A particle in a floor plan of ten rectangles

· A · · ·
· B · · ·
· C D E F
G H I · ·
· · J · ·

The columns are 3, 2, 2, 4 and 2 wide, and the rows, from the top, 3, 2, 4, 1 and 1 high. Bound the lowest eigenvalue λ of the continuum −∇² in the lettered region, with ψ = 0 on its walls. Is the five-point finite-difference eigenvalue a bound here?

Bounds are rounded outwards (lower ones down, upper ones up). Gaps and percentages come from the printed bounds.

Enlarging the region lowers λ, so the enclosing 13×11 box gives λ ≥ π²(1/169 + 1/121) ≥ 0.1399. Rounding it into a disc of the same area 59 also lowers it (Faber–Krahn), so λ ≥ 2.4048²π/59 ≥ 0.3079. Along a wall-to-wall chord of length ℓ, the kinetic energy is at least π²/ℓ² per unit probability. Summed over the axis-parallel chords through a point, 1/ℓ² is 1/100 + 1/100 = 1/50 in C; 1/100 + 1/49 = 149/4900 in H; 1/100 + 1/36 = 17/450 in D; 1/49 + 1/36 = 85/1764 in I; 1/100 + 1/16 = 29/400 in E and F; 1/100 + 1/4 = 13/50 in A and B; and no less in G and J. So λ ≥ π²/50 ≥ 0.1973.

The inscribed 10×4 rectangle CDEF gives λ ≤ 29π²/400 ≤ 0.7156. A better trial state mixes the normalized ground states of two rectangles, each extended by zero: u₁ on CDEF (10×4, level 0.7156) and u₂ on CDHI (4×5, level 1.012). Where they overlap, (∫uᵢuⱼ, ∫∇uᵢ·∇uⱼ) is (0.423, 0.210) for u₁u₂. These are rounded to the safe side, and ψ = 5u₁ + u₂ has ∫ψ² ≥ 30.23 and ∫|∇ψ|² ≤ 21.002, so λ ≤ 0.6948.

Hersch's method gives each shared edge its own number p, and adds p∫ψ² over that edge to the energy on one side and −p∫ψ² on the other, which changes nothing in total. Each rectangle then separates into intervals with these Robin coefficients at their ends (∞ at walls), and λ is at least the lowest rectangle's level. The table gives each interval's two coefficients and its ground state, with rounded constants and coordinates measured within the rectangle, and adds up the exact levels, each rounded down.

rectangle | x ends: ground state | y ends: ground state | level ≥
A | (∞, ∞): sin(πx/2) | (−1.36, ∞): sinh(1.36(3−y)) | 2.467 − 1.848 = 0.619
B | (∞, ∞): sin(πx/2) | (−1.36, 1.36): exp(−1.36y) | 2.467 − 1.850 = 0.617
C | (∞, −0.25): sin(0.583x) | (0.6, 1.36): sin(0.517(4−y) + 0.36) | 0.339 + 0.267 = 0.606
D | (0.25, 0.19): cos(0.452x − 0.51) | (0.88, ∞): sin(0.630(4−y)) | 0.204 + 0.396 = 0.600
E | (−0.19, 0.51): sinh(0.109(4−x) + 0.22) | (∞, ∞): sin(πy/4) | −0.012 + 0.616 = 0.604
F | (−0.51, ∞): sinh(0.123(2−x)) | (∞, ∞): sin(πy/4) | −0.016 + 0.616 = 0.600
G | (∞, −3.04): sinh(3.04x) | (∞, ∞): sin(πy) | −9.242 + 9.869 = 0.627
H | (3.04, −0.76): sinh(0.706x + 0.24) | (∞, −0.6): sin(1.05y) | −0.499 + 1.108 = 0.609
I | (0.76, ∞): sin(1.09(2−x)) | (1.55, −0.88): sinh(0.756y + 0.53) | 1.187 − 0.572 = 0.615
J | (∞, ∞): sin(πx/2) | (∞, −1.55): sinh(1.36y) | 2.467 − 1.843 = 0.624

Hence λ ≥ 0.600, set by D and F. Subdividing tightens this. Each row below uses the optimal p on its grid for the lower bound, and Rayleigh–Ritz with piecewise biquadratic functions for the upper one. Graded parts grow as 1:3:5:… from both ends.

parts per side | numbers p | functions | lower | upper | gap/upper | time
1 | 10 | 21 | 0.603 | 0.649 | 7.1% | 10 ms
2 equal | 60 | 121 | 0.613 | 0.641 | 4.4% | 20 ms
4 equal | 280 | 561 | 0.624 | 0.637 | 2.0% | 50 ms
8 equal | 1200 | 2401 | 0.6296 | 0.6353 | 0.90% | 0.2 s
8 graded | 1200 | 2401 | 0.6321 | 0.6348 | 0.43% | 0.2 s
16 graded | 4960 | 9921 | 0.63389 | 0.63465 | 0.12% | 0.6 s

The certificate's 0.600 closes 89% of the gap between Faber–Krahn's 0.3079 and the upper bound 0.63465.

On a box, the five-point Laplacian always underestimates λ. On this region it gives, in floating point:

spacing | inner points | eigenvalue | verdict
1/2 | 189 | 0.63884 | too high
1/3 | 460 | 0.63810 | too high
1/4 | 849 | 0.63737 | too high
1/6 | 1981 | 0.63646 | too high
1/8 | 3585 | 0.63597 | too high
1/12 | 8209 | 0.63546 | too high

So it is not a lower bound here.